From density inequalities to an energy bound: Cm⁵⁷⁺

Cm⁵⁷⁺ (yttrium-like curium) has 39 electrons and a fixed nucleus, with H = Σᵢ(−½∇ᵢ² − 96/rᵢ) + W (continuum, nonrelativistic, atomic units), where W sums 1/rᵢⱼ over 741 pairs. A state with density ρ has kinetic energy T ≥ K∫ρ^(5/3) with K = 2.235 (Lieb–Thirring, with Frank, Hundertmark, Jex and Nam's constant), and ⟨W⟩ ≥ D(ρ) − C∫ρ^(4/3) with C = 1.68 (Lieb–Oxford), where D is the Hartree energy. Use them to bound Cm⁵⁷⁺'s lowest energy E.

Bounds are rounded outwards (lower ones down, upper ones up). Gaps and percentages come from the printed numbers.

The Hartree–Fock determinant [Kr] 4d³ ⁴F gives E ≤ −25868. It has T = 25868 against K∫ρ^(5/3) = 19120, and a repulsion 335 below its Hartree energy against the allowance C∫ρ^(4/3) = 727 (ρ spherically averaged). So Lieb–Thirring gives away 6748, or 26% of T, and Lieb–Oxford 392.

Without W, Lieb–Thirring gives E ≥ −1.471 × 96² × 39^(1/3) ≥ −45974, where the exact shells give −96²(2/2 + 8/8 + 18/18 + 11/32) ≥ −30816. To keep W, use D(ρ) ≥ ∫Vρ − D(σ), which drops D(ρ − σ) ≥ 0. Here σ is a sum of Gaussians of charges q and radii a, with the potential V = Σq erf(r/a)/r. Then E ≥ 39μ − D(σ) + ∫min[Kρ^(5/3) − Cρ^(4/3) − (96/r − V + μ)ρ], minimized over ρ at each point. With (q, a) = (0.46, 0.0033), (2.8, 0.016), (9.9, 0.049), (25.7, 0.13) and μ = −180, E ≥ −39735. That is still 8919 below the bare shells.

Instead, apply Lieb–Thirring only to a share ε of T, just to tame the concave term, and keep the rest exact. As f(ρ) = εKρ^(5/3) − Cρ^(4/3) ≥ −C²ρ/(4εK), that costs about εT + 39C²/(4εK) = 25868ε + 12.3/ε, which suggests ε ≈ 0.022. The full bound is best at ε = 0.021, which leaves 39 electrons in h = −0.4895∇² − 96/r + V − C²/(0.084K), a shift of about 15.0. Then (q, a) = (1.2, 0.0089), (5.2, 0.035), (16.5, 0.098), (16.2, 0.24) gives D(σ) ≤ 4916.4 (the unrounded sum of self-energies near 64.5, 308, 1108, 436 and cross terms near 195, 227, 91.3, 930, 392, 1163) and, per electron, the lower bounds 1s² −4215.5, 2s² −838.9, 2p⁶ −815.9, 3s² −304.3, 3p⁶ −293.6, 3d¹⁰ −273.9, 4s² −155.5, 4p⁶ −150.6, 4d³ −142.0, so E ≥ −21754.0 − 4916.4 ≥ −26671.

A better line under f is a tangent to its convex envelope g, taken at the local value of σ: f(ρ) ≥ g(σ) + g′(σ)(ρ − σ). For ε = 0.029, g = f above ρ = (C/(2εK))³ = 2177, where the determinant has about 10 electrons. Now h = −0.4855∇² − 96/r + V + g′(σ), with (q, a) = (0.18, 0.0048), (1.2, 0.011), (5.3, 0.037), (16.5, 0.099), (16, 0.24). The tables give its terms at a few radii (adding V's parts as rounded), and then its filled levels beside the unscreened ones.

r | σ | V | g′(σ)
0.01 | 95400 | 18 + 96 + 158 + 187 + 75 = 534 | 123
0.02 | 23100 | 9 + 59 + 147 + 186 + 75 = 476 | 23.8
0.05 | 5590 | 4 + 24 + 100 + 173 + 74 = 375 | −5.73
0.1 | 1290 | 2 + 12 + 53 + 140 + 71 = 278 | −10.9
0.2 | 155 | 0.9 + 6.0 + 26.5 + 82.1 + 60.9 = 176.4 | −10.9
0.5 | 2.71 | 0.4 + 2.4 + 10.6 + 33.0 + 31.9 = 78.3 | −10.9

subshell | electrons | −96²/(1.942n²) | determinant's orbital energy | level ≥
1s | 2 | −4746 | −4175 | −4135.4
2s | 2 | −1186 | −832 | −829.4
2p | 6 | −1186 | −809 | −809.1
3s | 2 | −527 | −296 | −299.6
3p | 6 | −527 | −285 | −289.7
3d | 10 | −527 | −265 | −271.3
4s | 2 | −297 | −144 | −151.4
4p | 6 | −297 | −138 | −146.8
4d | 3 | −297 | −130 | −138.5

With D(σ) ≤ 4952.5 (the unrounded sum of self-energies near 2.69, 52.2, 303, 1097, 426 and cross terms near 20.3, 28.9, 33.8, 13.5, 186, 224, 90.2, 934, 394, 1147) and ∫[σg′(σ) − g(σ)] ≤ 168.5, E ≥ −21433.7 − 4952.5 − 168.5 ≥ −26555. Other shares, with σ refitted, give:

ε | constant shift: E ≥ | tangent: E ≥ | gain
0.007 | −27474 | −27473 | 1
0.01 | −27024 | −27017 | 7
0.06 | −27370 | −26698 | 672
0.1 | −28495 | −26978 | 1517

Evaluating each step in the determinant splits the gap (uncertified):

step | constant, ε = 0.021 | tangent, ε = 0.029
Lieb–Oxford | 392 | 392
Lieb–Thirring on εT | 142 | 196
replacing f by a line | 261 | 92
D(ρ − σ) | 1 | 1
the rest (orbital relaxation, mesh and rounding) | 7 | 6

The pointwise, constant and tangent bounds miss the determinant by 54%, 3.1% and 2.7% of its energy. In the last, Lieb–Oxford causes 57% of the gap. The bound −26555 closes 86% of the bare shells' gap. Onsager's smearing, which needs no share of T, gives the best bound, E ≥ −26185. The pointwise, constant and tangent bounds took 0.8, 1 and 8 seconds, but the constant one started from the σ of Onsager's bound, which took 5.